Sums of squares for the gap of a 6-state chain with a matrix-product ground state

On an infinite chain with the states |0⟩, |1⟩, |2⟩, |3⟩, |4⟩, |5⟩, Ω has amplitudes ⋯A(s₁)A(s₂)⋯, where
A(0) = [[0,0,0], [0,0,1], [0,0,0]]
A(1) = [[0,1,0], [0,0,0], [0,0,0]]
A(2) = [[0,0,0], [0,0,0], [1,0,0]]
A(3) = [[0,0,0], [2,0,0], [0,1,0]]
A(4) = [[0,0,0], [2,0,0], [0,0,0]]
A(5) = [[1,0,0], [0,1,0], [0,0,0]]
In H = Σhᵢ, each h projects 2 adjacent sites on the kernel of their density matrix in Ω. Bound the bulk gap Δ.

All bounds are rounded outwards (lower ones down, upper ones up). The percentage width comes from the printed bounds, as does the percentage after “at least”, which is rounded down.

The entries of A(s₁)A(s₂) give the 2-site states that occur in Ω:
(1,1): 2|13⟩ + 2|14⟩ + |55⟩
(1,2): |15⟩ + |51⟩
(1,3): |10⟩
(2,1): |02⟩ + 2|35⟩ + 2|45⟩ + 2|53⟩ + 2|54⟩
(2,2): |03⟩ + 2|31⟩ + 2|41⟩ + |55⟩
(2,3): |50⟩
(3,1): |25⟩ + 2|33⟩ + 2|34⟩
(3,2): |21⟩ + |35⟩
(3,3): |30⟩
They span 9 of 36 dimensions. Products of length 2 span all 3×3 matrices and 3 sites have exactly 9 zero-energy states. So on any longer stretch those differ only by their end indices, and Ω is the infinite chain's only one. The range of h, split into the parts P that it does not mix, is the orthogonal complement, spanned by these orthogonal vectors (squared norms in brackets):
P₁: φ₁ = |00⟩ (1); φ₂ = |01⟩ (1); φ₃ = |04⟩ (1); φ₄ = |05⟩ (1); φ₅ = |11⟩ (1); φ₆ = |12⟩ (1); φ₇ = |20⟩ (1); φ₈ = |22⟩ (1); φ₉ = |23⟩ (1); φ₁₀ = |24⟩ (1); φ₁₁ = |32⟩ (1); φ₁₂ = |40⟩ (1); φ₁₃ = |42⟩ (1); φ₁₄ = |43⟩ (1); φ₁₅ = |44⟩ (1); φ₁₆ = |52⟩ (1)
P₂: φ₁₇ = |45⟩ − |53⟩ (2); φ₁₈ = |21⟩ − |35⟩ + |54⟩ (3); φ₁₉ = 2|02⟩ + |21⟩ − |35⟩ + |45⟩ + |53⟩ − 2|54⟩ (12); φ₂₀ = 6|02⟩ − |21⟩ + |35⟩ − 3|45⟩ − 3|53⟩ + 2|54⟩ (60)
P₃: φ₂₁ = |13⟩ − |14⟩ (2); φ₂₂ = |31⟩ − |41⟩ (2); φ₂₃ = 4|03⟩ − |31⟩ − |41⟩ (18); φ₂₄ = 4|03⟩ + 9|13⟩ + 9|14⟩ + 8|31⟩ + 8|41⟩ − 36|55⟩ (1602)
P₄: φ₂₅ = |15⟩ − |51⟩ (2)
P₅: φ₂₆ = |33⟩ − |34⟩ (2); φ₂₇ = 4|25⟩ − |33⟩ − |34⟩ (18)

The transfer map E(X) = ΣA(s)XA(s)ᵀ is [[1,1,0], [8,1,1], [1,1,0]] on X₁₁,X₂₂,X₃₃, [[1,0], [2,0]] on X₁₂,X₂₃ (likewise transposed) and 0 on X₁₃ (likewise transposed). From (x + 2)x⁵(x − 1)²(x − 4) = 0 its top eigenvalue is λ = 4, with left eigenvector L = diag(11, 4, 1) and right R = diag(1, 3, 1). The next in modulus is −2, so the correlation length is 1.44.

Upper bound. Superpose, with phases zˣ = e^(ikx), the states in which site x has B in place of A, where B(0) = 4e₂₃, B(1) = −3e₁₂, B(2) = 0, B(3) = 0, B(4) = 0, B(5) = −3e₁₁ in matrix units eᵢⱼ. A term of H feels only the copies with B under it, and each φ with N ≠ 0 contributes:
φ | N = ⟨φ|BA + zAB⟩ | tr(N†LNR)/‖φ‖²
φ₁₇ | −6ze₂₁ | 72
φ₁₈ | 6ze₂₁ − 3ze₃₂ | 57
φ₁₉ | 8e₂₁ − 3ze₃₂ | 283/12
φ₂₀ | (24+12z)e₂₁ + 3ze₃₂ | 969/20 + (192/5) cos k
φ₂₃ | (16+12z)e₂₂ | 800/3 + 256 cos k
φ₂₄ | 108ze₁₁ + (16−96z)e₂₂ | 40328/267 − (2048/89) cos k
φ₂₅ | 3ze₁₂ | 297/2
φ₂₇ | −12ze₃₁ | 8
The sum 775.2 + 271.4 cos k, over λ²tr(LR) = 384, is the energy per site: 1.312 at k = π. Less their component −29/24 along Ω, copies 0,1,2,3 sites apart overlap by 1919/576, −445/576, 697/1152, −697/2304, and the Fourier sum of all overlaps is the squared norm per site, 467/64. So Δ ≤ 0.180. The single mode Σₓe^(ikx)(Oₓ − ⟨O⟩)Ω with O = |1⟩⟨1| and k = π gives 0.364. Optimizing B on 1, 2 sites (45, 270 parameters, 0.3 s) gives Δ ≤ 0.178, 0.169 at k = π.

Lower bounds. Let εₘ be the least nonzero level of m consecutive terms with open ends. Terms more than 1 apart commute, so their products are ≥ 0, and ‖h‖ ≤ 1. Squaring the block and adding its translates, as Knabe did, then gives Δ ≥ (mεₘ − 1)/(m − 1), which no length below makes positive. More flexibly, a semidefinite program makes Σᵢⱼhᵢhⱼ/(m − |i − j|) − γΣhᵢ/m + Y⊗1 − 1⊗Y ≥ 0 on the block, where Y acts on the excited states of m − 1 terms, within each class of strings that they connect. Over all translates Y cancels and only distant products are missing, so H² ≥ γH and Δ ≥ γ.
m | largest matrix | εₘ ≥ | unknowns in Y | γ | seconds
2 | 28 | 0.1835 | 40 | fails (≈ −0.13) | 0.1
3 | 140 | 0.1735 | 1245 | 0.154 | 4

What mattered at m = 3. Each version of that inequality is limited by a worst block state (uncertified), whose products at distance 0, 1, … add up to about the best γ, in units of its energy. With Y = 0 it has 5, 50, 45% of its energy on successive terms, whereas Y forces equal shares.
version | % of its energy in the leading parts of h | products by distance | γ
Y = 0 | P₁: 47, P₂: 35, P₃: 16, P₅: 2 | 1.000, −1.241, 0.007 | none
no products beyond distance 1 | P₂: 34, P₁: 23, P₃: 21, P₄: 20, the rest: 2 | 1.0000, −0.9663 | 0.0337
full | P₂: 35, P₃: 33, P₄: 24, P₁: 5, the rest: 3 | 1.000, −0.883, 0.037 | 0.154
The best trial state puts 4, 36, 34, 24, 2% of its energy in P₁, P₂, P₃, P₄, P₅.

So 0.154 ≤ Δ ≤ 0.169, a width of 8.9% of the upper bound. The level ε₃ exceeds Δ by at least 2.6%. A ring of 5 sites has gap 0.217 (uncertified), but these bounds are for the infinite chain.